The monomer–dimer gas on a three-dimensional net with coordination 6 and 7

The infinite net has sites A, B and C in each cell (r₁,r₂,r₃). The bonds are A–A(1,0,0), A–A(0,0,1), A–B(0,−1,0), A–C, A–C(0,0,−1), B–B(1,0,0), B–B(0,0,1), B–C, B–C(0,0,−1), C–C(0,0,1) and their translates, where a bare letter means cell 0. Dimers cover bonds, no two sharing a site, with activity z = 1. Bound the pressure p = lim (ln Z)/N per site.

Bounds are rounded outwards (lower ones down, upper ones up). Gaps and percentages come from the printed numbers.

By Heilmann–Lieb the matching polynomial's roots are real, with squares x ≤ 4(7 − 1) = 24. So p is the mean of g(x) = ½ ln(1 + x), whose derivatives alternate in sign. By Godsil, ⟨xᵏ⟩ counts closed walks of length 2k on the tree of self-avoiding paths.

From A or B, the paths of 1, 2, … steps number 7, 40, 220, 1182, 6354, and the closed walks of 2, 4, … steps 7, 7² + 5×6 + 2×5 = 89, 7³ + 2×7×40 + 5×6² + 2×5² + 220 = 1353, then 22457 and 392877.
From C, the paths of 1, 2, … steps number 6, 34, 186, 1026, 5562, and the closed walks of 2, 4, … steps 6, 6² + 4×6 + 2×5 = 70, 6³ + 2×6×34 + 4×6² + 2×5² + 186 = 1004, then 15982 and 271076.
With four rings of 3 bonds per cell, the mean first departs from that on the tree of all non-reversing paths at k = 3: 3734/3 − 6×4/3 = 3710/3.

For k = 0, 1, …, the moments mₖ = ⟨xᵏ⟩ begin 1, 20/3, 248/3, 3710/3, 60896/3, 1056830/3, 19037450/3, 352215562/3. The means of (24 − x)xᵏ begin 52/3, 232/3, 2242/3, 28144/3, 404674/3, 6326470/3.

A Gauss, Radau or Lobatto rule replaces the spectrum by a few weighted nodes with the same moments up to order K, fixing none, one or both ends of x's range as nodes. The others are the roots of a polynomial that is orthogonal under the weight which vanishes at those ends. The rule integrates a Hermite interpolant of g, whose remainder has one sign, so rules with a node at 0 give lower bounds and the others upper bounds.
K = 1: Lobatto gives (13/18) g(0) + (5/18) g(24), so p ≥ 0.447.
   Gauss gives g(20/3), so p ≤ 1.019.
K = 2: Radau gives (43/93) g(0) + (50/93) g(62/5), so p ≥ 0.697.
   Radau gives (338/381) g(58/13) + (43/381) g(24) ≈ 0.753 + 0.182, so p ≤ 0.935.
K = 3: Lobatto gives 0.3888 g(0) + 0.5582 g(1121/116) + (529/9978) g(24) ≈ 0 + 0.6606 + 0.0853, so p ≥ 0.745.
   Gauss, from the roots of 172x² − 3085x + 6348, gives 0.6744 g(2.371) + 0.3256 g(15.56) ≈ 0.410 + 0.457, so p ≤ 0.867.
K = 4: Radau, from the roots of 1058x² − 24820x + 111509, gives 0.30046 g(0) + 0.48538 g(6.056) + 0.21416 g(17.40) ≈ 0 + 0.474 + 0.312, so p ≥ 0.786.
   Radau, from the roots of 5230x² − 78612x + 125237, gives 0.5997 g(1.811) + 0.3735 g(13.22) + 0.02678 g(24) ≈ 0.310 + 0.496 + 0.043, so p ≤ 0.849.
K = 5: Lobatto, from the roots of 125237x² − 2565460x + 9599531, gives 0.2673 g(0) + 0.4563 g(4.927) + 0.26235 g(15.558) + 0.01404 g(24) ≈ 0 + 0.4060 + 0.3682 + 0.0226, so p ≥ 0.796.
   Gauss, from the roots of 100511x³ − 2910280x² + 20500553x − 20385810, gives 0.4915 g(1.186) + 0.3589 g(9.221) + 0.14958 g(18.548) ≈ 0.1922 + 0.4171 + 0.2223, so p ≤ 0.832.

Gaps are relative to the last row's midpoint, p ≈ 0.816, and K = 9 is skipped.
K | p ≥ | p ≤ | gap/p
6 | 0.807 | 0.827 | 2.5%
7 | 0.810 | 0.822 | 1.5%
8 | 0.8131 | 0.8198 | 0.82%
10 | 0.8151 | 0.8175 | 0.29%
These rules and 10 exact moments took 2 s. The Mayer series begins 10/3 − 62/3 + 1855/9 − 7612/3 ≈ −2349, with growing terms. Over a range of z, K = 8 gives:
z | p ≥ | p ≤
1/4 | 0.40645 | 0.40661
1/2 | 0.5923 | 0.5937
1 | 0.8131 | 0.8198
2 | 1.060 | 1.081
4 | 1.324 | 1.372
10 | 1.687 | 1.790

The covered share of the sites is ρ = ⟨zx/(1 + zx)⟩. Its derivatives in x alternate too, and the rules without the top node are Padé approximants. These are the first few.
ρ ≤ 20z/(3 + 20z) ≤ 0.8696
ρ ≥ 100z/(15 + 186z) ≥ 0.4975
ρ ≤ (3440z + 19044z²)/(516 + 9255z + 19044z²) ≤ 0.7803
ρ ≥ (21160z + 234016z²)/(3174 + 74460z + 334527z²) ≥ 0.6191
ρ ≤ (2010220z + 33278872z² + 61157430z³)/(301533 + 8730840z + 61501659z² + 61157430z³) ≤ 0.7324
K = 10 gives 0.686 ≤ ρ ≤ 0.698. The Bethe approximation, which ignores rings, gives p ≈ 0.8180, and that lies 0.061% of p above the upper bound.